Is the CCSD density matrix that of any state? The H₅⁻ zigzag at 2.5 Å, (6e, 5o)

The 5 protons lie in order along a strip of equilateral triangles with the side 2.5 Å. H is the Coulomb Hamiltonian of 6 electrons in the 5 natural orbitals of a ¹A₁ CASSCF/cc-pVDZ solution. This finite model is defined by its integrals in double precision, and its lower bounds say nothing about the continuum.

Orbitals (C2v labels; main atomic weights):
1 (a₁): σ; H3 1s 50%, H2/H4 1s 29%
2 (b₂): σ; H1/H5 1s 71%, H2/H4 1s 26%
3 (a₁): mixed; H2/H4 1s 62%, H1/H5 1s 30%
4 (b₂): σ*; H2/H4 1s 72%, H1/H5 1s 27%
5 (a₁): σ*; H1/H5 1s 50%, H3 1s 40%

The determinant Φ with occupations |22200⟩ lies at −2.2362 hartree. E is H's lowest singlet eigenvalue, in millihartree (mEh) from there, and −E will be called the correlation energy. Which positivity conditions do the CCSD moments break, and does that take the CCSD energy below E?

Energy bounds are rounded outwards (lower ones down, upper ones up), and the Hartree–Fock, MP2, CCSD and CCSD(T) energies towards E. The bounds' gaps, and the percentages that follow, come from the printed numbers.

⟨H⟩ is linear in the one- and two-electron density matrices (the moments), so its minimum under conditions that every state obeys is a lower bound, here certified in interval arithmetic. The minimizing moments are called the optimum. With annihilators a, occupations n = a†a and their total N, ⟨B†B⟩ ≥ 0 for any linear combination B of monomials aa (D), a†a† (Q) or a†a (G). For aaa (T1) or a†aa (T2), the three-electron terms cancel in ⟨B†B + BB†⟩ ≥ 0. The moments are spin-invariant, and obey the sum rules ⟨X(N − 6)⟩ = ⟨XS_z⟩ = 0 for X = 1 or a†a.

Full CI (28 ¹A₁ functions) gives a state Ψ with the leading weights |22200⟩ 0.489, |21111⟩ 0.173, |22020⟩ 0.131, |20022⟩ 0.046, |20202⟩ 0.042, |12102⟩ 0.030. Ψ proves E ≤ −243.761 and is numerically exact, so a lower bound's gap to that is its own slack. MP2, CCSD (iterated from the CISD amplitudes) and CCSD(T) are floating-point values for the same H, on the restricted Hartree–Fock solution that Φ relaxes to. Its HOMO–LUMO gap is 0.23 hartree. In mEh from Φ, it lies at −22.918, MP2 at −146.449, CCSD at −242.178 and CCSD(T) at −257.369.

The CCSD moments are symmetrized matrix elements between its left (Λ) and right states. They obey the sum rules and give its energy, but since the two states differ, squares need not be positive. Like the optima, they are uncertified. In this selection, n with no arrow counts both spins, and S is an orbital's spin.
rounded mean of | Ψ | CCSD | DQG+T1+T2 | DQG
n₁ | 1.884 | 1.927 | 1.871 | 1.824
n₂ | 1.607 | 1.583 | 1.613 | 1.641
n₃ | 1.374 | 1.300 | 1.365 | 1.387
n₄ | 0.629 | 0.694 | 0.628 | 0.589
n₅ | 0.506 | 0.497 | 0.523 | 0.559
a†₄↑a†₄↓a₃↓a₃↑ | −0.308 | −0.316 | −0.297 | −0.307
a†₅↑a†₅↓a₂↓a₂↑ | −0.218 | −0.207 | −0.204 | −0.194
a†₅↑a†₅↓a₁↓a₁↑ | −0.129 | −0.145 | −0.128 | −0.132
S₂·S₃ | −0.124 | −0.199 | −0.117 | −0.064
S₄·S₅ | −0.123 | −0.189 | −0.122 | −0.065

An eigenvalue is the least value of a condition's mean square over B with coefficients of norm 1. For the CCSD moments:
condition | eigenvalue | its operator B
D | −0.031 | 0.49 a₅↓a₃↑ − 0.49 a₅↑a₃↓ + 0.39 a₅↓a₅↑ − 0.38 a₄↓a₂↑ + 0.38 a₄↑a₂↓ + …
Q | −0.050 | 0.40 a†₂↑a†₃↓ − 0.40 a†₂↓a†₃↑ + 0.33 a†₁↑a†₂↓ − 0.33 a†₁↓a†₂↑ − 0.31 a†₄↑a†₅↓ + …
G | −0.10 | 0.50 a†₃↑a₅↑ + 0.50 a†₃↓a₅↓ + 0.31 a†₁↑a₅↑ + 0.31 a†₁↓a₅↓ − 0.26 a†₄↑a₂↑ + …
T1 | −0.10 | 0.43 a₅↓a₅↑a₄↑ + 0.43 a₅↑a₃↓a₂↑ − 0.31 a₅↑a₄↑a₃↓ − 0.29 a₅↑a₄↑a₁↓ + 0.29 a₅↓a₄↑a₁↑ + …
T2 | −0.17 | 0.35 a†₂↓a₅↑a₄↓ − 0.31 a†₅↓a₅↑a₃↓ − 0.30 n₅↑a₃↑ + 0.25 n₂↓a₃↑ − 0.22 n₄↓a₃↑ + …

CCSD violates D, for example on orbitals 2 [σ], 3 [mixed] and 4, 5 [σ*]. Take B₁ = a₃↓a₂↑, B₂ = a₃↑a₂↓ and B₃ = a₅↓a₄↑.
rounded mean of | Ψ | CCSD
B₁†B₁ = n₂↑n₃↓ | 0.622 | 0.581
B₂†B₂ = n₂↓n₃↑ | 0.622 | 0.581
B₃†B₃ = n₄↑n₅↓ | 0.143 | 0.140
B₁†B₂ = a†₂↑a†₃↓a₃↑a₂↓ | −0.083 | −0.133
B₁†B₃ = a†₂↑a†₃↓a₅↓a₄↑ | 0.206 | 0.267
B₂†B₃ = a†₂↓a†₃↑a₅↓a₄↑ | −0.168 | −0.188
For B = 2B₁ − B₂ − 5B₃, the last column gives ⟨B†B⟩ = 4×0.581 + 0.581 + 25×0.140 + 4×0.133 − 20×0.267 − 10×0.188 = −0.283, against 1.217 in Ψ.

CCSD violates Q, for example on orbitals 2 [σ], 3 [mixed] and 4, 5 [σ*]. Take B₁ = a†₄↑a†₅↓, B₂ = a†₄↓a†₅↑ and B₃ = a†₂↑a†₃↓.
rounded mean of | Ψ | CCSD
B₁†B₁ = (1−n₄↑)(1−n₅↓) = 1 − n₄↑ − n₅↓ + n₄↑n₅↓ | 0.576 | 0.545
B₂†B₂ = (1−n₄↓)(1−n₅↑) = 1 − n₄↓ − n₅↑ + n₄↓n₅↑ | 0.576 | 0.545
B₃†B₃ = (1−n₂↑)(1−n₃↓) = 1 − n₂↑ − n₃↓ + n₂↑n₃↓ | 0.132 | 0.140
B₁†B₂ = a₅↓a₄↑a†₄↓a†₅↑ = a†₄↓a†₅↑a₅↓a₄↑ | −0.082 | −0.126
B₁†B₃ = a₅↓a₄↑a†₂↑a†₃↓ = a†₂↑a†₃↓a₅↓a₄↑ | 0.206 | 0.267
B₂†B₃ = a₅↑a₄↓a†₂↑a†₃↓ = a†₂↑a†₃↓a₅↑a₄↓ | −0.168 | −0.188
For B = B₁ − B₂ − 3B₃, the last column gives ⟨B†B⟩ = 0.545 + 0.545 + 9×0.140 + 2×0.126 − 6×0.267 − 6×0.188 = −0.128, against 0.260 in Ψ.

CCSD violates G, for example on orbitals 2 [σ], 3 [mixed] and 4, 5 [σ*]. Take B₁ = a†₅↓a₃↓ and B₂ = a†₂↑a₄↑.
rounded mean of | Ψ | CCSD
B₁†B₁ = n₃↓(1−n₅↓) = n₃↓ − n₃↓n₅↓ | 0.572 | 0.518
B₂†B₂ = (1−n₂↑)n₄↑ = n₄↑ − n₂↑n₄↑ | 0.119 | 0.108
B₁†B₂ = a†₃↓a₅↓a†₂↑a₄↑ = a†₂↑a†₃↓a₅↓a₄↑ | 0.206 | 0.267
In the last column the cross term's size exceeds the Cauchy–Schwarz limit √(0.518×0.108) = 0.237. For B = B₁ − 2B₂, ⟨B†B⟩ = 0.518 + 4×0.108 − 4×0.267 = −0.118, against 0.224 in Ψ.

CCSD violates T1, for example on orbitals 2 [σ], 3 [mixed] and 4, 5 [σ*]. Take B₁ = a₃↓a₃↑a₂↑, B₂ = a₅↓a₄↑a₃↑ and B₃ = a₅↓a₃↑a₂↑ (braces are anticommutators).
rounded mean of | Ψ | CCSD
{B₁†, B₁} = n₂↑n₃↑n₃↓ + (1−n₂↑)(1−n₃↑)(1−n₃↓) = 1 − n₂↑ − n₃↑ − n₃↓ + n₂↑n₃↑ + n₂↑n₃↓ + n₃↑n₃↓ | 0.557 | 0.443
{B₂†, B₂} = n₃↑n₄↑n₅↓ + (1−n₃↑)(1−n₄↑)(1−n₅↓) | 0.105 | 0.171
{B₃†, B₃} = n₂↑n₃↑n₅↓ + (1−n₂↑)(1−n₃↑)(1−n₅↓) | 0.042 | 0.031
{B₁†, B₂} = −[n₃↑ + (1−n₃↑)]a†₂↑a†₃↓a₅↓a₄↑ = −a†₂↑a†₃↓a₅↓a₄↑ | −0.206 | −0.267
{B₁†, B₃} = [n₂↑n₃↑ − (1−n₂↑)(1−n₃↑)]a†₃↓a₅↓ = −(1 − n₂↑ − n₃↑)a†₃↓a₅↓ | −0.011 | −0.103
{B₂†, B₃} = −[n₃↑n₅↓ − (1−n₃↑)(1−n₅↓)]a†₄↑a₂↑ = (1 − n₃↑ − n₅↓)a†₄↑a₂↑ | 0.007 | 0.009
For B = B₁ + B₂ + B₃, the last column gives ⟨B†B + BB†⟩ = 0.443 + 0.171 + 0.031 − 2×0.267 − 2×0.103 + 2×0.009 = −0.077, against 0.284 in Ψ.

CCSD violates T2, for example on orbitals 2 [σ], 3 [mixed] and 4, 5 [σ*]. Take B₁ = a†₃↓a₅↑a₄↑, B₂ = a†₅↓a₅↑a₂↑ and B₃ = a†₅↓a₅↑a₄↑.
rounded mean of | Ψ | CCSD
{B₁†, B₁} = (1−n₃↓)n₄↑n₅↑ + n₃↓(1−n₄↑)(1−n₅↑) = n₃↓ − n₃↓n₄↑ − n₃↓n₅↑ + n₄↑n₅↑ | 0.545 | 0.424
{B₂†, B₂} = n₂↑n₅↑(1−n₅↓) + (1−n₂↑)(1−n₅↑)n₅↓ | 0.103 | 0.169
{B₃†, B₃} = n₄↑n₅↑(1−n₅↓) + (1−n₄↑)(1−n₅↑)n₅↓ | 0.009 | 0.010
{B₁†, B₂} = −[n₅↑ + (1−n₅↑)]a†₄↑a†₅↓a₃↓a₂↑ = −a†₄↑a†₅↓a₃↓a₂↑ | −0.206 | −0.267
{B₁†, B₃} = −[n₄↑n₅↑ − (1−n₄↑)(1−n₅↑)]a†₅↓a₃↓ = (1 − n₄↑ − n₅↑)a†₅↓a₃↓ | −0.010 | −0.097
{B₂†, B₃} = [n₅↑(1−n₅↓) − (1−n₅↑)n₅↓]a†₂↑a₄↑ = (n₅↑ − n₅↓)a†₂↑a₄↑ | 0.006 | 0.014
For B = B₁ + B₂ + B₃, the last column gives ⟨B†B + BB†⟩ = 0.424 + 0.169 + 0.010 − 2×0.267 − 2×0.097 + 2×0.014 = −0.097, against 0.237 in Ψ.

The lower bounds L are:
conditions | L | gap over −E | seconds
DQ | −415.674 | 71% | 0.03
DQG | −262.658 | 7.8% | 0.08
DQG+T1 | −249.694 | 2.4% | 0.08
DQG+T1+T2 | −244.891 | 0.46% | 0.2
Each comes with an identity ⟨H⟩ − L = a sum of squares, which holds for any moments that obey the sum rules. Split by condition, the certificates found give, in mEh:
certificate | moments | D | Q | G | T1 | T2 | rounding | ⟨H⟩ − L
DQ | Ψ | 31.562 | 140.350 | – | – | – | 0.001 | 171.913
DQ | CCSD | 30.482 | 143.014 | – | – | – | 0.000 | 173.496
DQG | Ψ | 1.247 | 4.379 | 13.270 | – | – | 0.001 | 18.897
DQG | CCSD | 1.557 | 5.494 | 13.428 | – | – | 0.001 | 20.480
DQG+T1 | Ψ | 0.000 | 1.186 | 0.878 | 3.867 | – | 0.002 | 5.933
DQG+T1 | CCSD | 0.000 | 2.537 | 0.680 | 4.299 | – | 0.000 | 7.516
DQG+T1+T2 | Ψ | 0.000 | 0.084 | 0.000 | 0.321 | 0.724 | 0.001 | 1.130
DQG+T1+T2 | CCSD | 0.000 | 0.483 | 0.000 | 0.750 | 1.479 | 0.001 | 2.713

CCSD is at least 1.583 mEh above E (about 0.65% of −E), although no state has its moments. DQG+T1 already shows that CCSD(T) is below E, and DQG+T1+T2 puts it at least 12.478 mEh below (about 5.1% of −E). MP2 is at least 97.312 mEh above E (about 40% of −E).